Size consistency of a 2-RDM bound: the out-of-plane π and unpaired electrons of the thioformyl radical with its C–H bond stretched to 1.20 Å, far from a copy

A. The thioformyl radical (CHS, SMILES [CH]=S), with its C–H bond stretched from 1.08 to 1.20 Å. It lies in the xy plane. Bond lengths in Å: C–S 1.56. We keep 3 electrons in 3 localized ROHF/6-31G* orbitals of the doublet, and freeze the other 20. Filled in the mean field: 1 = πz(C–S). Half filled: 2 = π*(C–S). Empty: 3 = πz*(C–S).

B is a copy of A, with orbitals 4, 5 and 6.

H = Σ h_pq E_pq + ½ Σ (pq|rs)(E_pq E_rs − δ_qr E_ps), where E_pq = a_p†a_q + b_p†b_q, and a and b annihilate up and down electrons. Our bounds are for this finite model, defined by these rounded integrals, with h_pq = h_qp, (pq|rs) = (qp|rs) = (rs|pq) and all others zero. All energies are in millihartree.
h11 = −1191, h22 = −1069, h33 = −986, h44 = −1191, h55 = −1069, h66 = −986, h13 = −60, h46 = −60
(11|11) = 416, (11|22) = 347, (11|33) = 402, (22|22) = 480, (22|33) = 420, (33|33) = 471, (44|44) = 416, (44|55) = 347, (44|66) = 402, (55|55) = 480, (55|66) = 420, (66|66) = 471
(12|12) = 12, (13|13) = 112, (23|23) = 28, (45|45) = 12, (46|46) = 112, (56|56) = 28
(11|13) = −11, (22|13) = 77, (33|13) = 70, (44|46) = −11, (55|46) = 77, (66|46) = 70
(12|23) = 11, (45|56) = 11

A and B are so far apart that they don't interact, but we treat them as one system, with one electron removed, so N = 5. Does the error of a lower bound add over the two, and how cheaply can we bound the energy E of the lowest doublet to within 1, using no density matrix that covers a whole molecule? The variational 2-RDM (two-electron reduced density matrix) lower bound, or bootstrap, is a semidefinite program. Its unknowns are the one- and two-body moments (expectation values), and it minimizes ⟨H⟩ under conditions that the true state meets. The moments that it finds, the minimizer, need not be those of any state. They can be taken real, and averaged over spin rotations, the changes of orbitals' signs that leave H unchanged and a common phase of A's orbitals. For an open shell, averaging over rotations makes the program smaller but the bound weaker. We start with the sum rules ⟨N⟩ = 5, ⟨E_pq N⟩ = 5⟨E_pq⟩ and ⟨S²⟩ = ¾, and with ⟨O†O⟩ ≥ 0 for every O that removes two electrons (the P condition), adds two (Q) or moves one (G). At each step we try further conditions, going on to larger ones, up to a limit, if none gains much. We shortlist them by their results, and from that list keep the cheapest that meets the target, or else the cheapest that gains at least half as much as the best.

For orbital 1, say, α1 = a1†a1, β1 = b1†b1, α1′ = 1 − α1, n1 = E11, m1 = 2 − n1, q1 = n1 − 1, S1 is its spin, and z1, s1 and d1 project on zero, single and double occupation. A configuration lists the number of electrons in each orbital. The upper bound comes from a trial state, here an equal mixture of the two degenerate lowest doublet eigenvectors, at −4396.20. Its main configurations, with their weights rounded down, are 210200 42.0%, 200210 42.0%, 101210 3.5%, 210101 3.5%, 002210 2.0%, 210002 2.0%. Numbers are computed in floating point unless they are called proved. Proved bounds are rounded outwards. Unproved energies and gains can be off by 1 in their last digit, as we round them so that they add up. Working uses the printed numbers, an expectation value given without working uses the unrounded moments, and a 0 may be a small number rounded.

The best way to share the electrons is A with 2 electrons and spin 0, at −2020.42, and B with 3 electrons and spin ½, at −2375.78, or the reverse. On each alone, P, Q and G leave gaps of 0.00 and 0.63, which add up to 0.63. H has no terms that link A and B, so equally good minimizers can differ in the moments that do, and a difference or violation there may cost no energy.

Step 1. P, Q and G give −4461.12, which leaves a gap of 64.92. We show a few of the moments, rounded, in units of 10⁻³. We mostly pick ones that differ a lot from the trial state's, or that a test below depends on.
moment | meaning | trial state | minimizer
m1n6 | holes in πz(C–S) of A times electrons in πz*(C–S) of B | 13 | 206
m1q2 | holes in πz(C–S) of A times excess electrons in π*(C–S) of A | −80 | 16
m4q5 | holes in πz(C–S) of B times excess electrons in π*(C–S) of B | −80 | 16
n3m4 | electrons in πz*(C–S) of A times holes in πz(C–S) of B | 13 | 206
q2n3 | excess electrons in π*(C–S) of A times electrons in πz*(C–S) of A | −81 | −137
q5n6 | excess electrons in π*(C–S) of B times electrons in πz*(C–S) of B | −81 | −137
E31² | a pair from πz(C–S) of A to πz*(C–S) of A | −381 | −403
Against the trial state, the minimizer changes the terms of H that move no electrons by −65.4. Among the others, it saves most on moving a pair from πz(C–S) of A to πz*(C–S) of A (−2.5), then a pair from πz(C–S) of B to πz*(C–S) of B (−2.5).

From the trial state to the minimizer, A's mean number of electrons goes 2.5000 → 2.5000, its variance 0.2500 → 0.0212 and its squared spin 0.3750 → 0.5130. A's energy changes by −32.46, and B's by −32.46.

At each step we separately build a bound on each molecule's own energy, and may reserve a numbered test for one of them, even if other kinds of test promise more. To find the other numbered tests, we scan thousands of simple inequalities at the minimizer, and pick a few that it breaks, favouring short ones with a large estimated gain. For contrast, we sometimes add one that it meets.

Erdahl's T1 condition is ⟨O†O + OO†⟩ ≥ 0 for any sum O of products of three annihilators. The three-body terms cancel.
(1) This tests the spins and occupations of molecule A with the T1 operators u = b1a2a3 and v = a1a2b3, writing (u,v) for ⟨u†v + vu†⟩.
(u,u) = ⟨β1α2α3 + β1′α2′α3′⟩ = ⟨β1′ − β1′α2 − β1′α3 + α2α3⟩ = 102 − 65 − 52 + 3 = −12, which is already impossible
(v,v) = ⟨α1α2β3 + α1′α2′β3′⟩ = ⟨α1′ − α1′α2 − α1′β3 + α2β3⟩ = 102 − 45 − 52 + 3 = 8
(u,v) = ⟨−a1†b3†b1a3⟩ = −14
For O = 3u + 2v, (O,O) = 9(−12) + 4(8) + 12(−14) = −244, which is impossible. The trial state gives 39.

(2) X = m4 − q5 − n6, or 3 less the electrons in molecule B, takes integer values, so X² ≥ X.
⟨X⟩ = ⟨m4 − q5 − n6⟩ = 204 − (−443) − 147 = 500
⟨X²⟩ = ⟨1 + m4 + n6 + 2 z4 − s5 + 2 d6 − 2 m4q5 − 2 m4n6 + 2 q5n6⟩ = 1000 + 204 + 147 + 2(62) − 554 + 2(61) − 2(16) − 2(234) + 2(−137) = 269
⟨½X(X − 1)⟩ = ½(269) − ½(500) = −115.5, which is impossible. The trial state gives 0.

(3) Let F be the part of H on molecule B.
Diagonalizing it for each number of electrons and spin that can occur there, and rounding down to eighths, shows that F is at least: (0, 0) 0, (1, ½) −1207.375, (2, 0) −2020.5, (2, 1) −1925.25, (3, ½) −2375.875, (3, 3/2) −2229, (4, 0) −2292.875, (4, 1) −2271.625, (5, ½) −1788.25, (6, 0) −753.
With X = n4 + n5 + n6 − 2, it follows that F ≥ L = −2020.875 − 355 X. This is a subsystem constraint.
As plain numbers, the minimizer has ⟨F⟩ = −2230.56 and ⟨X⟩ = 0.5, so ⟨F − L⟩ = −2230.56 + 2020.875 + 355(0.5) = −32.185, which is impossible. The trial state gives 0.27.

T2 is like T1, but for products of a creator followed by two annihilators. Braces limit O to some orbitals. Three sets in braces give the orbitals for each of O's three factors. Doublet or quartet limits O to that spin. We can ask that a few orbitals have a positive reduced density matrix, with only the electron numbers and spins that the other orbitals can complete. Its higher moments are new unknowns, shared with any other condition on those orbitals. A triangle inequality says that the probabilities of an occupation pattern on three spin orbitals and of its opposite have a nonnegative sum.
A condition's cost is its number of Lagrange multipliers: one for an equation or inequality, and r(r + 1)/2 for each spin block with r rows, which makes 2034 for P, Q and G. Its least eigenvalue is that of its matrix at the current minimizer, in the moments' units, with a row for each distinct product of operators. Its gain is the rise in the bound when we add it and solve again. A density matrix has a row for each allowed state. Higher moments are chosen to make the least eigenvalue as large as possible, even where kept conditions share them.
We usually include T1 or T2 on one whole molecule, drawn at random. To search for good orbitals for another condition, we estimate the gains of many choices, solve with up to three of the most promising, and list the best. Other candidates may just take the orbitals of a numbered test. In all we solve with 18 conditions, and list 12. From a long list like this one we also drop some at random, but never the best of all.
condition | cost | least eigenvalue | gain
(2) alone | 1 | – | 59.38
(3) alone | 1 | – | 32.07
(1) with any coefficients | 3 | −19 | 1.77
(2) for every choice of orbitals | 20 | – | 59.38
density matrix of {2,4,6} | 104 | −2.7 | 3.61
(1) for every choice of orbitals | 120 | – | 3.42
T1 on {1,2,3,5} | 220 | −56 | 3.34
density matrices of {1,3,4}, {1,3,5} and {2,4,6} | 312 | −2.8 | 5.11
T1 on {1,5}{2,4}{2,3,4,6} | 355 | −51 | 4.48
doublet T1 on {1,5}{2,4}{1,3,4,6} | 406 | −51 | 2.01
T2 on {1,2,3} | 423 | −35 | 0.88
all triangle inequalities | 440 | −36 | 5.68
We keep (2) alone, and the gap falls to 5.54.

Step 2. The unit is now 10⁻⁴.
moment | meaning | trial state | minimizer
z1 | πz(C–S) of A empty | 400 | 492
q2n3 | excess electrons in π*(C–S) of A times electrons in πz*(C–S) of A | −807 | −1177
S2·S6 | spin correlation of π*(C–S) of A and πz*(C–S) of B | 0 | 263
S3·S5 | spin correlation of πz*(C–S) of A and π*(C–S) of B | 0 | 263
E31² | a pair from πz(C–S) of A to πz*(C–S) of A | −3808 | −4091

A's mean number of electrons goes 2.5000 → 2.5000, its variance 0.2500 → 0.2500 and its squared spin 0.3750 → 0.3563. A's energy changes by −2.77, and B's by −2.77.

(4) W = 8 S1·S3 + 3 S1·S2 vanishes unless πz(C–S) of A has an unpaired electron. If only orbital 3 has one too, W ≥ −6, and if only 2 has, W ≥ −9/4. If both have, W is 11/4 in the quartet and −25/4 or ¾ in the doublets. So W ≥ −(25/4) s1.
⟨(25/4) s1 + 8 S1·S3 + 3 S1·S2⟩ = (25/4)(366) + 8(−286) + 3(−76) = −228.5, which is impossible. The trial state gives 253. Mixing in 228.5/481.5 ≈ 47% of the trial state would repair it, so alone it can close at most that much of the gap.

(5) The spin of πz*(C–S) of A can couple to πz(C–S) of A only while that holds one electron, and S1·S3 is −¾ in a singlet and ¼ in a triplet. So S1·S3 ≥ −¾ s1.
⟨¾ s1 + S1·S3⟩ = ¾(366) + (−286) = −11.5, which is impossible. The trial state gives 32. So alone it can close at most 11.5/43.5 ≈ 26% of the gap.

(6) X = α2 + α3 − α1′ takes integer values, so X(X − 1) ≥ 0.
⟨½X(X − 1)⟩ = ⟨α1′ − α1′α2 − α1′α3 + α2α3⟩ = 675 − 73 − 670 + 37 = −31, which is impossible. The trial state gives 0.

T2′ extends T2 by letting each of its two squares add its own single annihilators, on any of the same orbitals, to O.
We solve with 22 conditions, and list 12.
condition | cost | least eigenvalue | gain
(4) alone | 1 | – | 0.04
(6) alone | 1 | – | 0.13
(5) alone | 1 | – | 0.02
density matrix of {1,3} | 15 | −2.1 | 0.03
(6) for every choice of orbitals | 20 | – | 0.28
(2) for every choice of orbitals | 20 | – | 0.00
T1 on {1,2,3} | 37 | −31 | 0.48
density matrix of {1,3,5} | 104 | −29 | 0.93
(4) for every choice of orbitals | 120 | – | 0.09
T1 on {1,2,3,5} | 220 | −242 | 0.48
T2′ on {1,2,3}†{1,2}{1,2,3} | 510 | −66 | 1.03
T1 on {1,2,3,4,6} | 875 | −242 | 0.59
The last addition has cut the gain of (2) for every choice of orbitals from 59.38 to 0.00. We keep the density matrix of {1,3,5}, and the gap falls to 4.61.

Step 3.
moment | meaning | trial state | minimizer
q5 | excess electrons in π*(C–S) of B | −4993 | −2202
s2 | π*(C–S) of A singly occupied | 5000 | 2216
z4 | πz(C–S) of B empty | 400 | 518
S4·S5 | spin correlation of πz(C–S) of B and π*(C–S) of B | −36 | −106
E31 | an electron from πz(C–S) of A to πz*(C–S) of A | 1728 | 2329

A's mean number of electrons goes 2.5000 → 2.2230, its variance 0.2500 → 0.1733 and its squared spin 0.3750 → 0.1633. A's energy changes by +97.45, and B's by −102.06.

(7) Let T = S4 + S5 + S6, the spin of molecule B, and X = s5 − s4 − s6. If just 5 is singly occupied, X = 1 and a spin is left over, so T² ≥ ¾. Otherwise X ≤ 0. So T² ≥ ¾X.
⟨T² − ¾X⟩ = ⟨(3/2) s4 + (3/2) s6 + 2 S4·S5 + 2 S4·S6 + 2 S5·S6⟩ = (3/2)(149) + (3/2)(195) + 2(−106) + 2(−122) + 2(−17) = 26, so it holds. The trial state gives 632.

(8) The spin of πz(C–S) of B can't pair fully with π*(C–S) of B and πz*(C–S) of B at once. They have spin j ≤ 1, and its product with a spin ½ is at least −(j + 1)/2. So S4·(S5 + S6) ≥ −s4.
⟨s4 + S4·S5 + S4·S6⟩ = 149 + (−106) + (−122) = −79, which is impossible. The trial state gives 102. So alone it can close at most 79/181 ≈ 44% of the gap.

We solve with 16 conditions, and list 11.
condition | cost | least eigenvalue | gain
(8) alone | 1 | – | 0.10
T1 on {6}{4,5}{4,5} | 11 | −45 | 0.34
(7) for every choice of orbitals | 60 | – | 0.00
(8) for every choice of orbitals | 60 | – | 0.10
density matrix of {2,4,6} | 104 | −31 | 1.45
doublet T1 on {4,5}{4,6}{2,5,6} | 120 | −254 | 0.23
density matrices of {1,4,6}, {2,4,5}, {2,4,6} and {3,4,6} | 416 | −31 | 1.82
T2 on {4,5,6} | 423 | −163 | 1.14
all triangle inequalities | 440 | −85 | 0.32
T2′ on {1,2,3}†{1,2}{1,2,3} | 510 | −23 | 0.37
T1 on {1,3,4,5,6} | 875 | −47 | 0.54
We keep the density matrix of {2,4,6}, and the gap falls to 3.16.

Step 4.
moment | meaning | trial state | minimizer
m1n6 | holes in πz(C–S) of A times electrons in πz*(C–S) of B | 132 | 654
m4n6 | holes in πz(C–S) of B times electrons in πz*(C–S) of B | 2008 | 2151
n3n6 | electrons in πz*(C–S) of A times electrons in πz*(C–S) of B | 131 | 848
E31² | a pair from πz(C–S) of A to πz*(C–S) of A | −3808 | −3953
E54² | a pair from πz(C–S) of B to π*(C–S) of B | −251 | −868
Against the trial state, the minimizer changes the terms of H that move no electrons by +1.8. Among the others, it saves most on moving a pair from πz(C–S) of A to πz*(C–S) of A (−1.6), then a pair from πz(C–S) of B to πz*(C–S) of B (−1.6), then a pair from πz(C–S) of A to π*(C–S) of A (−0.7).

A's mean number of electrons goes 2.5000 → 2.5000, its variance 0.2500 → 0.2500 and its squared spin 0.3750 → 0.3727. A's energy changes by −1.58, and B's by −1.58.

(9) This tests the amplitude for moving a pair from πz(C–S) of B to π*(C–S) of B with the T1 operators u = a4b4a6 and v = a5b5a6.
(u,u) = ⟨α4β4α6 + α4′β4′α6′⟩ = ⟨α6 + α4′β4′ − α4′α6 − β4′α6⟩ = 634 + 460 − 634 − 441 = 19
(v,v) = ⟨α5β5α6 + α5′β5′α6′⟩ = ⟨1 − α5 − β5 − α6 + α5β5 + α5α6 + β5α6⟩ = 10000 − 2521 − 2521 − 634 + 25 + 58 + 44 = 4451
(u,v) = ⟨a5†b5†b4a4⟩ = −434
For O = 13u + v, (O,O) = 169(19) + 4451 + 26(−434) = −3622, which is impossible. The trial state gives 1936.

We solve with 28 conditions, and list 12.
condition | cost | least eigenvalue | gain
T1 on {1,2,3} | 37 | −33 | 0.19
(9) for every choice of orbitals | 120 | – | 0.22
T1 on {1,3}{1,3,4}{2,3,6} | 259 | −51 | 0.50
density matrices of {1,4,6}, {2,4,5}, {2,4,6} and {3,4,6} | 416 | −5.4 | 0.37
all triangle inequalities | 440 | −50 | 0.32
doublet T1 on {2,6}{1,3,4,5}{1,3,4,5,6} | 990 | −51 | 0.22
density matrices of {1,3,4,6} and {2,3,4,6} | 1692 | −4.5 | 0.66
T2′ on {3,4,5,6}†{5,6}{3,4,5,6} | 1806 | −97 | 0.79
all of T1 | 2695 | −51 | 0.75
T2′ on {1,3,4,6}†{1,4,6}{3,5,6} | 3609 | −56 | 0.47
T2′ on {1,2,3,4,5,6}†{1,5,6}{2,3,4,5} | 13536 | −53 | 0.63
all of T2 | 27531 | −156 | 1.31
We keep the density matrices of {1,3,4,6} and {2,3,4,6}, and the gap falls to 2.50.

Step 5.
moment | meaning | trial state | minimizer
q2 | excess electrons in π*(C–S) of A | −4993 | −4613
s2 | π*(C–S) of A singly occupied | 5000 | 5319
m1n3 | holes in πz(C–S) of A times electrons in πz*(C–S) of A | 2008 | 2101
m4n6 | holes in πz(C–S) of B times electrons in πz*(C–S) of B | 2008 | 2141
E64 | an electron from πz(C–S) of B to πz*(C–S) of B | 1728 | 1830

A's mean number of electrons goes 2.5000 → 2.5366, its variance 0.2500 → 0.2487 and its squared spin 0.3750 → 0.4040. A's energy changes by −14.413, and B's by +11.917.

(10) X = β5 + α6 − α4′ takes integer values, so X(X − 1) ≥ 0.
⟨½X(X − 1)⟩ = ⟨α4′ − α4′β5 − α4′α6 + β5α6⟩ = 669 − 116 − 641 + 74 = −14, which is impossible. The trial state gives 21.2.

(11) This tests the amplitude for moving an electron from πz(C–S) of A to πz*(C–S) of A with the T1 operators u = b1a2a3, v = a1a2b3, w = a1b1a2 and x = a2a3b3.
(u,u) = ⟨β1α2α3 + β1′α2′α3′⟩ = ⟨β1′ − β1′α2 − β1′α3 + α2α3⟩ = 202
(v,v) = ⟨α1α2β3 + α1′α2′β3′⟩ = ⟨α1′ − α1′α2 − α1′β3 + α2β3⟩ = 163
(w,w) = ⟨α1β1α2 + α1′β1′α2′⟩ = ⟨α2 + α1′β1′ − α1′α2 − β1′α2⟩ = 2913
(x,x) = ⟨α2α3β3 + α2′α3′β3′⟩ = ⟨1 − α2 − α3 − β3 + α2α3 + α2β3 + α3β3⟩ = 6677
(u,v) = ⟨−a1†b3†b1a3⟩ = −186
(u,w) = ⟨−a3†a1β1′ + a3†a1α2⟩ = 454
(u,x) = ⟨−b3†b1 + b3†b1α2 + b3†b1α3⟩ = −1140
(v,w) = ⟨b3†b1α1′ − b3†b1α2⟩ = −157
(v,x) = ⟨a3†a1 − a3†a1α2 − a3†a1β3⟩ = 843
(w,x) = ⟨a3†b3†b1a1⟩ = −1939
For O = 15u + 9v − w + x, (O,O) = 225(202) + 81(163) + 2913 + 6677 + 270(−186) − 30(454) + 30(−1140) − 18(−157) + 18(843) − 2(−1939) = −7919, which is impossible. The trial state gives 103.

(12) Let F be the part of H on molecule A.
Diagonalizing it for each number of electrons and spin that can occur there shows that F is at least: (0, 0) 0, (1, ½) −1207.375, (2, 0) −2020.5, (2, 1) −1925.25, (3, ½) −2375.875, (3, 3/2) −2229, (4, 0) −2292.875, (4, 1) −2271.625, (5, ½) −1788.25, (6, 0) −753.
With X = n1 + n2 + n3 − 3 and T = S1 + S2 + S3, it follows that F ≥ L = −2412.25 − 198 X + 193 X² + 48 T².
As plain numbers, the minimizer has ⟨F⟩ = −2212.51, ⟨X⟩ = −0.4634, ⟨X²⟩ = 0.4634 and ⟨T²⟩ = 0.404, so ⟨F − L⟩ = −2212.51 + 2412.25 + 198(−0.4634) − 193(0.4634) − 48(0.404) ≈ −0.84, which is impossible. The trial state gives 0.65. So alone it can close at most 0.84/1.49 ≈ 56% of the gap.

The Brillouin conditions are ⟨[H, E_pq]⟩ = 0, which holds in any eigenstate.
We solve with 12 conditions, and list 11.
condition | cost | least eigenvalue | gain
(12) alone | 1 | – | 0.04
(11) alone | 1 | – | 0.18
Brillouin conditions | 15 | – | 0.00
T1 on {1,2,3} | 37 | −75 | 0.37
(10) for every choice of orbitals | 60 | – | 0.07
density matrices of {1,2,4}, {1,2,5}, {1,2,6} and {2,4,5} | 416 | −2.5 | 0.42
T2 on {1,2,3} | 423 | −100 | 0.36
all triangle inequalities | 440 | −15 | 0.08
density matrix of {1,2,4,5} | 846 | −1.1 | 0.45
all of T1 | 2695 | −75 | 0.82
all of T2 | 27531 | −108 | 0.97
The last addition has raised the gain of T1 on {1,2,3} from 0.19 to 0.37. We keep all of T1, and the gap falls to 1.68.

Step 6.
moment | meaning | trial state | minimizer
S1·S2 | spin correlation of πz(C–S) of A and π*(C–S) of A | −36 | −89
S4·S5 | spin correlation of πz(C–S) of B and π*(C–S) of B | −36 | −89
S5·S6 | spin correlation of π*(C–S) of B and πz*(C–S) of B | 4 | 47
E31 | an electron from πz(C–S) of A to πz*(C–S) of A | 1728 | 1694
E64 | an electron from πz(C–S) of B to πz*(C–S) of B | 1728 | 1746

A's mean number of electrons goes 2.5000 → 2.5102, its variance 0.2500 → 0.2499 and its squared spin 0.3750 → 0.3827. A's energy changes by −4.49, and B's by +2.81.

We solve with 4 conditions, and list 3.
condition | cost | least eigenvalue | gain
T1 on {4,5,6} | 37 | 0 | 0.00
density matrix of {1,2,4,5} | 846 | −0.36 | 0.54
all of T2 | 27531 | −14 | 0.17
We keep the density matrix of {1,2,4,5}, and the gap falls to 1.14.

We stop here, at our limit of six steps.

In place of our additions, the density matrices of {1,2,3} and {4,5,6} would treat each molecule exactly, cost 208 and leave 0.00. Since H conserves A's number of electrons, we could also fix it with further sum rules, and take the least of the bounds for all possible numbers. For those nearest the trial state's, P, Q and G alone then give −3500.07 for 1, −4397.54 for 2, −4397.54 for 3 and −3500.07 for 4.

Our six additions cost 5442, and fall short of the target. Leaving out each addition in turn would lose 46.78, 2.19, 0.00, 0.44, 0.91 and 0.54. For comparison, P, Q and G would leave 58.09 with all of T1 at a cost of 2695, or 61.00 with all of T2′ at a cost of 30201.

For the member of the multiplet with Sz = S, which S₊ annihilates, instead of the average over rotations, P, Q and G alone would cost 5772 and leave an energy gap of 62.79.

For the conditions that we kept, the Lagrange multipliers write H as a constant plus terms with nonnegative expectation values (a sum-of-squares certificate, too long to print). Rounding them and the trial state, checking in exact arithmetic and rounding the result outwards proves −4397.35 ≤ E ≤ −4396.20.
Evaluating the certificate in the trial state shows where the remaining gap is, rounded so as to add up: 0.03 in P, 0.60 in G, 0.03 in the density matrix of {1,3,5}, 0.01 in the density matrix of {2,4,6}, 0.21 in the density matrices of {1,3,4,6} and {2,3,4,6}, 0.21 in all of T1 and 0.05 in the density matrix of {1,2,4,5}. The other conditions have under 0.01 each.